How heavy must a charge −0.4 be to bind to a one-electron ion of nuclear charge 40/41?

In atomic units and in the continuum, two distinguishable particles around a fixed centre 3 have H = p₁²/2 + p₂²/(2m) − 40/(41r₁₃) − 16/(41r₂₃) + 0.4/r₁₂. Bound m*, the infimum of the masses m for which H has a level below its continuum.

Final and intermediate bounds are rounded outwards (lower ones down, upper ones up), with their coefficients rounded in the safe direction. Gaps come from the printed bounds.

1. Projection. For m ≤ 75/16 the threshold is −800/1681, and states with particle 1 outside e^(−40r/41) have at least −200/1681 − 128m/1681 ≥ −800/1681. With P the projector on that orbital, 1/r₁₂ ≥ P/√(r² + 1.78²), where r = r₂₃, by Cauchy–Schwarz and ⟨r₁₃²⟩ = 3.151875 ≤ 1.78². So nothing binds unless particle 2 binds in −W, with rW = 0.4(40/41 − u/√(1 + u²)) and u = r/1.78. W is positive only for u < 40/9.

2. Hardy. Nothing binds if r²W ≤ 1/(8m). The slope of u²/√(1 + u²) is u(u² + 2)/(1 + u²)^(3/2), which rises until u = √2 and then stays above 1. The maximum of (40/41)u − u²/√(1 + u²) lies at or below u = 0.74, since 0.74·2.5476/1.5476^(3/2) ≥ 40/41. There it equals u²/(1 + u²)^(3/2), which increases up to √2. So it's at most 0.74²/1.5476^(3/2) ≤ 0.285, and m* ≥ 1/(8·0.4·1.78·0.285) = 3125/5073 ≥ 0.616.

3. Bargmann. Binding needs 2m∫rW₊dr > 1. The integral is 0.4·1.78·[(40/41)u − √(1 + u²)] between 0 and 40/9, or 2848/5125, so m* ≥ 1/(2·(2848/5125)) = 5125/5696 ≥ 0.899.

4. Glaser, Grosse, Martin and Thirring. Binding needs 6m²∫r³W₊²dr ≥ 1. Here ∫u(40/41 − u/√(1 + u²))₊²du = (3281/3362)·(40/9)² − (40/41)·((40/9)·(41/9) − ln(9)) − ln(41/9) ≤ 0.152, so m* ≥ 1/(0.4·1.78·√(6·0.152)) ≥ 1.470.

5. Binding at m = 2.8. The two atoms now lie at −800/1681 and −1792/8405, and E is the bottom of H's spectrum. Any state's mean energy bounds E from above. Put r₁₂ = x + y, r₁₃ = x + z, r₂₃ = y + z, with volume r₁₂r₁₃r₂₃ dx dy dz. For the weight exp(−αx − βy − γz), let Π = αβγ. In units of 1/Π³, the overlap (the integral of 1) is 2(α + β + γ)(αβ + αγ + βγ) − 4Π, and the integral of 1/r₁₂ is 2α²β² + (α + β + γ)Π. By parts, ψ = e^(−F) has ⟨p²⟩ = ⟨∇²F⟩/2. Between two exponentials with exponents a, b and a′, b′ at a particle, its p² gives (a + b)(a′ + b′) − (ab′ + a′b)(1 − cos θ), with θ the angle there, and the integral of 1 − cos θ₁ is 4α²(β + γ). Take ψ = φ + χ/2, with φ = exp(r₁₂ − 3r₁₃ − 4r₂₃) and χ = exp(−3r₁₃ − r₂₃).
φ² has (α, β, γ) = (4, 6, 14), Π = 336 and overlap 2·24·164 − 4·336 = 6528. 1/r₁₂ gives 2·24² + 8064 = 9216, 1/r₁₃ gives 2·56² + 8064 = 14336 and 1/r₂₃ gives 2·84² + 8064 = 22176.
Then p₁² gives −9216 + 3·14336 = 33792 and p₂² gives −9216 + 4·22176 = 79488. The kinetic energy is (1/2)·33792 + (5/28)·79488 = 217632/7 and the net attraction is −0.4·9216 + (40/41)·14336 + (16/41)·22176 = 3885568/205.
φχ has (α, β, γ) = (5, 4, 11), Π = 220 and overlap 2·20·119 − 4·220 = 3880. 1/r₁₂ gives 2·20² + 4400 = 5200, 1/r₁₃ gives 2·55² + 4400 = 10450 and 1/r₂₃ gives 2·44² + 4400 = 8272. The three 1 − cos θ give 1500, 1024 and 4356.
Then p₁² gives 6·3880 + 3·1500 = 27780 and p₂² gives 3·3880 + 1024 = 12664. The kinetic energy is (1/2)·27780 + (5/28)·12664 = 113060/7 and the net attraction is −0.4·5200 + (40/41)·10450 + (16/41)·8272 = 465072/41.
χ² has (α, β, γ) = (6, 2, 8), Π = 96 and overlap 2·16·76 − 4·96 = 2048. 1/r₁₂ gives 2·12² + 1536 = 1824, 1/r₁₃ gives 2·48² + 1536 = 6144 and 1/r₂₃ gives 2·16² + 1536 = 2048.
Then p₁² gives 3·6144 = 18432 and p₂² gives 2048. The kinetic energy is (1/2)·18432 + (5/28)·2048 = 67072/7 and the net attraction is −0.4·1824 + (40/41)·6144 + (16/41)·2048 = 1243072/205.
Relative to φ², the other two have the weights (84/55)³ ≈ 3.562458 and (1/4)·(7/2)³ = 343/32. The sums are about 42302.34 for the norm, 191333.1 for the kinetic energy and 124359.7 for the attraction.
Multiplying the exponents by λ gives ⟨H⟩ ≤ 4.52300λ² − 2.93978λ. At λ ≈ 0.3250, E ≤ −2.93978²/(4·4.52300) ≤ −0.47768. That is below −800/1681.

Result: 1.470 ≤ m* ≤ 2.8. Relative to the mass at which the two atoms are degenerate, 25/4, the gaps are 34.9% (Hardy), 30.4% (Bargmann) and 21.3% (squared potential).

Second case. Two distinguishable particles around a fixed centre 3 have H = p₁²/2 + p₂²/(2m) − 40/(41r₁₃) − 20/(41r₂₃) + 1/(2r₁₂).

1. Projection. For m ≤ 3 the threshold is −800/1681, and states with particle 1 outside e^(−40r/41) have at least −200/1681 − 200m/1681 ≥ −800/1681. With P the projector on that orbital, 1/r₁₂ ≥ P/√(r² + 1.78²), where r = r₂₃, by Cauchy–Schwarz and ⟨r₁₃²⟩ = 3.151875 ≤ 1.78². So nothing binds unless particle 2 binds in −W, with rW = (1/2)(40/41 − u/√(1 + u²)) and u = r/1.78. W is positive only for u < 40/9.

2. Hardy. Nothing binds if r²W ≤ 1/(8m). The maximum of (40/41)u − u²/√(1 + u²) lies at or below u = 0.74, since 0.74·2.5476/1.5476^(3/2) ≥ 40/41. There it equals u²/(1 + u²)^(3/2), which increases up to √2. So it's at most 0.74²/1.5476^(3/2) ≤ 0.285, and m* ≥ 1/(8·(1/2)·1.78·0.285) = 2500/5073 ≥ 0.492.

3. Bargmann. Binding needs 2m∫rW₊dr > 1. The integral is (1/2)·1.78·[(40/41)u − √(1 + u²)] between 0 and 40/9, or 712/1025, so m* ≥ 1/(2·(712/1025)) = 1025/1424 ≥ 0.719.

4. Glaser, Grosse, Martin and Thirring. Binding needs 6m²∫r³W₊²dr ≥ 1. Here ∫u(40/41 − u/√(1 + u²))₊²du = (3281/3362)·(40/9)² − (40/41)·((40/9)·(41/9) − ln(9)) − ln(41/9) ≤ 0.152, so m* ≥ 1/((1/2)·1.78·√(6·0.152)) ≥ 1.176.

5. Binding at m = 2.2. The two atoms now lie at −800/1681 and −440/1681, and E is the bottom of H's spectrum. Take ψ = φ + χ/3, with φ = exp(2r₁₂ − 7r₁₃ − 9r₂₃) and χ = exp(−8r₁₃ − 2r₂₃).
φ² has (α, β, γ) = (10, 14, 32), Π = 4480 and overlap 2·56·908 − 4·4480 = 83776. 1/r₁₂ gives 2·140² + 250880 = 290080, 1/r₁₃ gives 2·320² + 250880 = 455680 and 1/r₂₃ gives 2·448² + 250880 = 652288.
Then p₁² gives −2·290080 + 7·455680 = 2609600 and p₂² gives −2·290080 + 9·652288 = 5290432. The kinetic energy is (1/2)·2609600 + (5/22)·5290432 = 27578880/11 and the net attraction is −(1/2)·290080 + (40/41)·455680 + (20/41)·652288 = 25326320/41.
φχ has (α, β, γ) = (13, 9, 26), Π = 3042 and overlap 2·48·689 − 4·3042 = 53976. 1/r₁₂ gives 2·117² + 146016 = 173394, 1/r₁₃ gives 2·338² + 146016 = 374504 and 1/r₂₃ gives 2·234² + 146016 = 255528. The three 1 − cos θ give 23660, 12636 and 59488.
Then p₁² gives 40·53976 + 16·23660 = 2537600 and p₂² gives 14·53976 + 4·12636 = 806208. The kinetic energy is (1/2)·2537600 + (5/22)·806208 = 15972320/11 and the net attraction is −(1/2)·173394 + (40/41)·374504 + (20/41)·255528 = 16536143/41.
χ² has (α, β, γ) = (16, 4, 20), Π = 1280 and overlap 2·40·464 − 4·1280 = 32000. 1/r₁₂ gives 2·64² + 51200 = 59392, 1/r₁₃ gives 2·320² + 51200 = 256000 and 1/r₂₃ gives 2·80² + 51200 = 64000.
Then p₁² gives 8·256000 = 2048000 and p₂² gives 2·64000 = 128000. The kinetic energy is (1/2)·2048000 + (5/22)·128000 = 11584000/11 and the net attraction is −(1/2)·59392 + (40/41)·256000 + (20/41)·64000 = 10302464/41.
Relative to φ², the other two have the weights (2/3)·(2240/1521)³ ≈ 2.1294388 and (1/9)·(7/2)³ = 343/72. The sums are about 351159.03 for the norm, 10615986 for the kinetic energy and 2673629.7 for the attraction.
Multiplying the exponents by λ gives ⟨H⟩ ≤ 30.2313λ² − 7.61372λ. At λ ≈ 0.1259, E ≤ −7.61372²/(4·30.2313) ≤ −0.47937. That is below −800/1681.

Result: 1.176 ≤ m* ≤ 2.2. Relative to the mass at which the two atoms are degenerate, 4, the gaps are 42.7% (Hardy), 37.0% (Bargmann) and 25.6% (squared potential).